A particle in a wavy disc with the harmonics 1, 3 and 4

A hard wall follows (0.8ρ cos t, ρ sin t), with ρ = 1 + 0.2 cos t + 0.1 cos 3t + 0.05 cos 4t. Bound the lowest eigenvalue λ of the continuum −∇² inside.

Bounds, including those on the sums u and v, are rounded outwards (lower ones down, upper ones up). Percentages come from the printed bounds.

The area is 0.821π, so Faber–Krahn gives λ ≥ 7.044. In polar coordinates, these two sums solve −∇²ψ = k²ψ exactly, for k = 2.67 and 2.78:

u = J₀(2.67r) + 0.61 J₁(2.67r) cos θ − 0.29 J₂(2.67r) cos 2θ + 0.49 J₃(2.67r) cos 3θ + 0.53 J₄(2.67r) cos 4θ
v = J₀(2.78r) + 0.56 J₁(2.78r) cos θ − 0.29 J₂(2.78r) cos 2θ + 0.51 J₃(2.78r) cos 3θ + 0.4 J₄(2.78r) cos 4θ

Along the part of the wall that symmetry doesn't repeat, with each term rounded to four decimals and left out if that gives zero:

t | r, θ | u on the wall | v on the wall
0° | 1.080, 0.0° | −0.2181 + 0.2325 − 0.1399 + 0.1412 + 0.0620 = 0.0777 | −0.2609 + 0.1894 − 0.1410 + 0.1578 + 0.0529 = −0.0018
15° | 1.050, 18.5° | −0.1869 + 0.2361 − 0.1107 + 0.0758 + 0.0156 = 0.0299 | −0.2318 + 0.1956 − 0.1120 + 0.0850 + 0.0133 = −0.0499
30° | 0.981, 35.8° | −0.1059 + 0.2302 − 0.0421 − 0.0351 − 0.0366 = 0.0105 | −0.1544 + 0.1967 − 0.0431 − 0.0396 − 0.0314 = −0.0718
45° | 0.924, 51.3° | −0.0323 + 0.1924 + 0.0281 − 0.0928 − 0.0338 = 0.0616 | −0.0823 + 0.1676 + 0.0290 − 0.1053 − 0.0292 = −0.0202
60° | 0.930, 65.2° | −0.0401 + 0.1282 + 0.0834 − 0.1007 − 0.0061 = 0.0647 | −0.0900 + 0.1115 + 0.0860 − 0.1142 − 0.0053 = −0.0120
75° | 0.994, 77.9° | −0.1216 + 0.0582 + 0.1230 − 0.0712 + 0.0316 = 0.0200 | −0.1696 + 0.0495 + 0.1256 − 0.0802 + 0.0272 = −0.0475
90° | 1.050, 90.0° | −0.1865 + 0.1386 + 0.0568 = 0.0089 | −0.2314 + 0.1404 + 0.0486 = −0.0424
105° | 1.031, 102.1° | −0.1656 − 0.0543 + 0.1254 + 0.0766 + 0.0356 = 0.0177 | −0.2117 − 0.0454 + 0.1274 + 0.0861 + 0.0305 = −0.0131
120° | 0.930, 114.8° | −0.0401 − 0.1282 + 0.0834 + 0.1007 − 0.0061 = 0.0097 | −0.0900 − 0.1115 + 0.0860 + 0.1142 − 0.0053 = −0.0066
135° | 0.796, 128.7° | 0.1519 − 0.2155 + 0.0242 + 0.0659 − 0.0202 = 0.0063 | 0.1029 − 0.1938 + 0.0253 + 0.0755 − 0.0176 = −0.0077
150° | 0.685, 144.2° | 0.3231 − 0.2878 − 0.0286 + 0.0151 − 0.0104 = 0.0114 | 0.2792 − 0.2639 − 0.0302 + 0.0175 − 0.0091 = −0.0065
165° | 0.620, 161.5° | 0.4233 − 0.3325 − 0.0627 − 0.0220 + 0.0025 = 0.0086 | 0.3839 − 0.3075 − 0.0666 − 0.0255 + 0.0022 = −0.0135
180° | 0.600, 180.0° | 0.4543 − 0.3478 − 0.0747 − 0.0357 + 0.0080 = 0.0041 | 0.4164 − 0.3224 − 0.0794 − 0.0413 + 0.0070 = −0.0197

A fine grid with a bound on the second derivative proves u ≥ 0.0041 and v ≤ −0.0016 on the whole wall. As v(0) = 1, a nodal domain of v lies inside, so λ ≤ 2.78² = 7.7284. If u were negative somewhere inside, that nodal domain would have the level 2.67², and so by Faber–Krahn an area of at least 0.8112π. For r ≤ 0.15, |Jₘ(x)| ≤ (x/2)ᵐ/m! gives u ≥ J₀(0.4005) − 0.129 > 0. The remaining area 0.7985π is too small. So u is positive, and by Barta λ ≥ 2.67² = 7.1289. Linear programs for the coefficients, which must leave a margin for the gaps in the grid, give:

highest order | lower | upper | gap/upper | time
0 | 4.9 | 16.1 | 70% | 0.1 s
1 | 5.18 | 8.82 | 41% | 0.2 s
2 | 6.14 | 8.81 | 30% | 0.2 s
4 | 7.18 | 7.67 | 6.4% | 0.3 s
7 | 7.34 | 7.52 | 2.4% | 0.5 s
11 | 7.408 | 7.446 | 0.51% | 0.7 s
17 | 7.4221 | 7.4316 | 0.13% | 1.1 s

The best lower bound, 7.4221, beats Faber–Krahn by 5.4%.